Bounds on Li₂H₂⁶⁺ (line with spacings R, 2R and R, R = 1.25 bohr) carried over from other molecules

Two electrons move in the continuum around fixed nuclei: Li(1), H(1), Li(2) and H(2) lie on a line in that order, with spacings R, 2R and R, where R = 1.25. In atomic units Ĥ = h₁ + h₂ + 1/r₁₂, with h = −∇²/2 − 3/r_Li(1) − 1/r_H(1) − 3/r_Li(2) − 1/r_H(2). Energies omit the nuclear repulsion, 2·3/1.25 + 3/2.5 + 1/3.75 + 9/3.75 + 3/5 ≈ 9.267. The point group is C∞v, of whose rotations about the z axis only multiples of 45° are used to sort the states. How well do certified results for other charges and sizes bound the energy E of its lowest singlet and triplet, with no new integral?

Bounds are rounded outwards (lower ones down, upper ones up), with L/κ and its weighted sum rounded down and the cost of missing charge up. Percentages come from the printed numbers.

Let another molecule have the certified lower bound L, and fit on some of these centres when enlarged κ times. Scaling gives κT − ΣZ/r + 1/r₁₂ ≥ L/κ with its charges Z, where T is the kinetic energy. From a library of solved molecules of comparable charge and size, a linear program picks some, with weights w that use no more repulsion than Ĥ has (Σw ≤ 1), and leave a share t = 1 − Σwκ ≥ 0 of T. If charges totalling z are missing once w is rounded down, they and tT are bounded like a hydrogenic atom, which costs z²/t for singlets and 5z²/(8t) for triplets. Then E is at least Σ wL/κ less that cost. Each row names a molecule, its charges and the centres that it is put on, and κ is the first two centres' distance here over that in the molecule (rounded up if irrational). The linear program is run with molecules of up to two, three and then four centres, and a run is left out if it closes under a tenth of the remaining gap to the direct upper bound below.

singlets of diatomics | L | κ | Z at Li(1) | Z at H(1) | Z at Li(2) | Z at H(2) | L/κ | w
LiHe³⁺ (3, 2) on Li(1), H(1) | −8.620 | 1.25/3 = 5/12 | 3 | 2 | 0 | 0 | −20.688 | 0.175
LiHe³⁺ (3, 2) on Li(2), H(2) | −8.620 | 1.25/3 = 5/12 | 0 | 0 | 3 | 2 | −20.688 | 0.245
BeLi⁵⁺ (4, 3) on Li(1), H(1) | −16.063 | 1.25/2.5 = 0.5 | 4 | 3 | 0 | 0 | −32.126 | 0.07
B₂⁸⁺ (5, 5) on Li(1), Li(2) | −29.508 | 3.75/2 = 1.875 | 5 | 0 | 5 | 0 | −15.738 | 0.35
C₂¹⁰⁺ (6, 6) on Li(1), H(1) | −43.354 | 1.25/1.5 = 5/6 | 6 | 6 | 0 | 0 | −52.025 | 0.073
C₂¹⁰⁺ (6, 6) on Li(2), H(2) | −43.354 | 1.25/1.5 = 5/6 | 0 | 0 | 6 | 6 | −52.025 | 0.084
weighted sum |  | 2393/2400 | 2.993 | 0.998 | 2.989 | 0.994 | −24.6141 | 0.997

With z = 0.007 + 0.002 + 0.011 + 0.006 and t = 7/2400, E ≥ −24.6141 − 0.2318 = −24.8459.

singlets of up to three centres | L | κ | Z at Li(1) | Z at H(1) | Z at Li(2) | Z at H(2) | L/κ | w
BeLiH⁶⁺ (3, 1, 4) on Li(1), H(1), Li(2) | −16.666 | 1.25/1 = 1.25 | 3 | 1 | 4 | 0 | −13.333 | 0.058
BeLiH⁶⁺ (4, 1, 3) on Li(1), H(1), Li(2) | −17.704 | 1.25/1 = 1.25 | 4 | 1 | 3 | 0 | −14.164 | 0.588
Li₂⁴⁺ (3, 3) on Li(2), H(2) | −10.670 | 1.25/3 = 5/12 | 0 | 0 | 3 | 3 | −25.608 | 0.105
BeLi⁵⁺ (4, 3) on Li(1), H(1) | −16.063 | 1.25/2.5 = 0.5 | 4 | 3 | 0 | 0 | −32.126 | 0.117
B₂⁸⁺ (5, 5) on Li(2), H(2) | −29.508 | 1.25/2 = 0.625 | 0 | 0 | 5 | 5 | −47.213 | 0.094
C₂¹⁰⁺ (6, 6) on Li(2), H(2) | −43.354 | 1.25/1.5 = 5/6 | 0 | 0 | 6 | 6 | −52.025 | 0.035
weighted sum |  | 2993/3000 | 2.994 | 0.997 | 2.991 | 0.995 | −21.8083 | 0.997

With z = 0.006 + 0.003 + 0.009 + 0.005 and t = 7/3000, E ≥ −21.8083 − 0.2268 = −22.0351. From above, the library's best singlet trial function for this shape, that of He₂H₂⁴⁺ (2, 1, 2, 1) on Li(1), H(1), Li(2), H(2), with κ = 5/6, has T ≤ 3.925, 1/r₁₂ ≤ 0.230 and Σ1/r ≥ 2.144 at Li(1), 1.097 at H(1), 2.215 at Li(2) and 0.893 at H(2), so E ≤ 3.925/(5/6)² + (0.230 − 3·2.144 − 1.097 − 3·2.215 − 0.893)/(5/6) ≤ −12.152.

triplets of diatomics | L | κ | Z at Li(1) | Z at H(1) | Z at Li(2) | Z at H(2) | L/κ | w
LiHe³⁺ (3, 2) on Li(1), H(1) | −7.841 | 1.25/3 = 5/12 | 3 | 2 | 0 | 0 | −18.819 | 0.084
LiHe³⁺ (3, 2) on Li(2), H(2) | −7.841 | 1.25/3 = 5/12 | 0 | 0 | 3 | 2 | −18.819 | 0.234
BeLi⁵⁺ (4, 3) on Li(2), H(2) | −15.518 | 1.25/2 = 0.625 | 0 | 0 | 4 | 3 | −24.829 | 0.176
BLi⁶⁺ (5, 3) on Li(2), H(1) | −19.815 | 2.5/2.5 = 1 | 0 | 3 | 5 | 0 | −19.815 | 0.028
B₂⁸⁺ (5, 5) on Li(1), Li(2) | −29.508 | 3.75/2 = 1.875 | 5 | 0 | 5 | 0 | −15.738 | 0.288
NBe⁹⁺ (7, 4) on Li(1), H(1) | −40.643 | 1.25/1.25 = 1 | 7 | 4 | 0 | 0 | −40.643 | 0.185
weighted sum |  | 0.9955 | 2.987 | 0.992 | 2.986 | 0.996 | −22.9607 | 0.995

With z = 0.013 + 0.008 + 0.014 + 0.004 and t = 0.0045, E ≥ −22.9607 − 0.2113 = −23.1720.

triplets of up to three centres | L | κ | Z at Li(1) | Z at H(1) | Z at Li(2) | Z at H(2) | L/κ | w
BeLiH⁶⁺ (4, 1, 3) on Li(1), H(1), Li(2) | −16.026 | 1.25/1 = 1.25 | 4 | 1 | 3 | 0 | −12.821 | 0.571
LiHe³⁺ (3, 2) on Li(1), H(1) | −7.841 | 1.25/3 = 5/12 | 3 | 2 | 0 | 0 | −18.819 | 0.142
LiHe³⁺ (3, 2) on Li(2), H(2) | −7.841 | 1.25/3 = 5/12 | 0 | 0 | 3 | 2 | −18.819 | 0.102
C₂¹⁰⁺ (6, 6) on Li(2), H(2) | −44.837 | 1.25/1.25 = 1 | 0 | 0 | 6 | 6 | −44.837 | 0.056
NB¹⁰⁺ (7, 5) on Li(2), H(2) | −45.865 | 1.25/1.25 = 1 | 0 | 0 | 7 | 5 | −45.865 | 0.091
OBe¹⁰⁺ (8, 4) on Li(1), H(1) | −49.039 | 1.25/1.25 = 1 | 8 | 4 | 0 | 0 | −49.039 | 0.035
weighted sum |  | 11969/12000 | 2.99 | 0.995 | 2.992 | 0.995 | −20.3136 | 0.997

With z = 0.01 + 0.005 + 0.008 + 0.005 and t = 31/12000, E ≥ −20.3136 − 0.1897 = −20.5033.

triplets of up to four centres | L | κ | Z at Li(1) | Z at H(1) | Z at Li(2) | Z at H(2) | L/κ | w
BH₃⁶⁺ (1, 5, 1, 1) on H(2), Li(2), H(1), Li(1) | −17.891 | 1.25/1.25 = 1 | 1 | 1 | 5 | 1 | −17.891 | 0.5
BH₃⁶⁺ (5, 1, 1, 1) on Li(1), H(1), Li(2), H(2) | −17.767 | 1.25/1.25 = 1 | 5 | 1 | 1 | 1 | −17.767 | 0.5
weighted sum |  | 1 | 3 | 1 | 3 | 1 | −17.8290 | 1

No charge is missing, so E ≥ −17.8290. From above, the library's best triplet trial function for this shape, that of He₂H₂⁴⁺ (2, 1, 2, 1) on Li(1), H(1), Li(2), H(2), with κ = 5/6, has T ≤ 3.928, 1/r₁₂ ≤ 0.229 and Σ1/r ≥ 2.145 at Li(1), 1.097 at H(1), 2.215 at Li(2) and 0.893 at H(2), so E ≤ 3.928/(5/6)² + (0.229 − 3·2.145 − 1.097 − 3·2.215 − 0.893)/(5/6) ≤ −12.152.

Solving this system directly shows the losses. In brackets is each bound's distance from the direct upper bound, relative to the ionization energy (the ion's ground energy, from a separate trial function, less this level's upper bound: −6.504 + 12.559 = 6.055 for ¹Σ⁺, −6.504 + 12.559 = 6.055 for ³Σ⁺):

spin | direct enclosure | direct, without electron repulsion | carried lower bounds | carried upper bound
singlet | [−12.5598636, −12.5598347] | −13.012 (7.5%) | −24.8459 (203%), −22.0351 (156%) | −12.152 (6.7%)
triplet | [−12.55983506, −12.55982518] | −12.839 (4.6%) | −23.1720 (175%), −20.5033 (131%), −17.8290 (87%) | −12.152 (6.7%)